The head of the 1 ← 0 band of ⁶Li²⁸Si

For the ⁴Σ⁻ state of ⁶Li²⁸Si, with electron spin ignored, let ρ = r/(2.378 Å) > 0 be the scaled bond length and z = 1 − 1/ρ. At rotational quantum number J, in cm⁻¹,

H_J = 0.6022(−d²/dρ² + J(J + 1)/ρ²) + V, V = 97600z² − 50000z³ − 94000z⁴ − 45000z⁵ + 650000z⁶.

The constant B = 0.6022 belongs to the reduced mass 4.9507 u. V was fitted to CCSD(T)/def2-TZVPP energies from 1.98 to 3.09 Å (rms error 2 cm⁻¹ about its unrounded minimum) and made to keep a single well outside that range; the rounded numbers define H_J.

Its eigenvalues are E(v, J), v = 0, 1, …. The R branch has lines R(J) = E(1, J + 1) − E(0, J). Find a J at which they stop rising and turn back, and prove it. All claims are about this model, not about experiment.

Bounds, including derived ones, are rounded outwards (lower ones down, upper ones up). Widths come from the rounded bounds, not all of which are printed.

An uncertified grid solution has rotational constants B₀ = 0.598793 and B₁ = 0.591966. With m = J + 1 the lines are then near 477.17 + 1.190759m − 0.006827m², highest at J ≈ 86.2. The centrifugal term −4Dm³, with D = 0.6022²/97600 = 3.72×10⁻⁶, moves this to 69.8, and the grid's own lines peak at J = 70. A proof needs opposite signs for

R(70) − R(69) = E(1, 71) − E(1, 70) − E(0, 70) + E(0, 69),
R(71) − R(70) = E(1, 72) − E(1, 71) − E(0, 71) + E(0, 70).

Upper bounds alone decide neither. Sharp lower bounds up to v = 1 need a rough one on v = 2. Sturm's theorem gives V ≥ 73000(z + 0.008)² − 20 on z < 1. This Kratzer potential has the exact levels 73000·1.008²·(1 − g/n²) − 20, with g = 73000/0.6022 = 121222.185 and n = v + ½ + √(g + (J + ½)²). Hence E(2, 69) ≥ 3816.2 (n = 357.538639), E(2, 70) ≥ 3893.7 (n = 357.735746), E(2, 71) ≥ 3972.1 (n = 357.935557) and E(2, 72) ≥ 4051.5 (n = 358.138068).

At J = 71, the 2 functions ρ^(395.2 + k) exp(−380ρ), k = 0, 1, have Ritz values θ = 3206.699, 3648.841, rounded up. The residuals (H − θᵢ)φᵢ of the Ritz vectors have the Gram matrix

G ≈ [39.08, −14.01; −14.01, 145.5].

The distances to 3972.1 are d = 765.4, 323.3. Lehmann's lower bounds are the eigenvalues of the matrix form of Temple's formula,

θᵢδᵢⱼ − Gᵢⱼ/√(dᵢdⱼ) ≈ [3206.648, 0.028; 0.028, 3648.391],

namely E(0, 71) ≥ 3206.647 and E(1, 71) ≥ 3648.390.

The table's first two rows take their upper bounds from ρ^395.2 to ρ^396.2, times exp(−380ρ), and each later row adds one power at either end. Widths of enclosures are relative to 2B = 1.2044, the spacing of lines near the band's origin. Bounds that are not printed are kept to 7 decimals. Lehmann's times leave out optimizing the Kratzer potential and the exponents.

lower bounds | width of E(0, 71) | width of E(1, 71) | R(70) − R(69) | R(71) − R(70) | time
Kratzer | 2110% | 5850% | [−96, 97] | [−96, 97] | 200 ms
Lehmann, 2 functions | 4.3% | 37% | [−0.7, 0.6] | [−0.6, 0.7] | 20 ms
Lehmann, 4 functions | 0.017% | 36% | [−0.43, 0.44] | [−0.45, 0.42] | 20 ms
Lehmann, 6 functions | 0.0012% | 0.019% | [0.00193, 0.00251] | [−0.01806, −0.01760] | 30 ms
Lehmann, 8 functions | 1.7×10⁻⁵% | 0.0023% | [0.002161, 0.002213] | [−0.017879, −0.017816] | 30 ms
Lehmann, 10 functions | 8.3×10⁻⁶% | 8.3×10⁻⁶% | [0.0021886, 0.0021891] | [−0.0178455, −0.0178451] | 40 ms

Both signs are first decided with 6 functions. The last row gives

J | E(0, J) | E(1, J + 1) | R(J)
69 | [3048.0266048, 3048.0266049] | [3569.8983089, 3569.8983091] | [521.8717040, 521.8717043]
70 | [3126.8564562, 3126.8564563] | [3648.7303492, 3648.7303493] | [521.8738929, 521.8738931]
71 | [3206.6692929, 3206.6692930] | [3728.5253406, 3728.5253407] | [521.8560476, 521.8560478]

So the R branch of ⁶Li²⁸Si turns back at J = 70, about 44.7 cm⁻¹ above the band's origin. The rigid estimate 86.2 is 16 lines too late, and the corrected one, 69.8, names the right line.

Gaps and ratios use the printed bounds unless stated. Intermediate decimals and uncertified values are each rounded from full precision, but the formula for the lines and both estimates of J use the printed constants.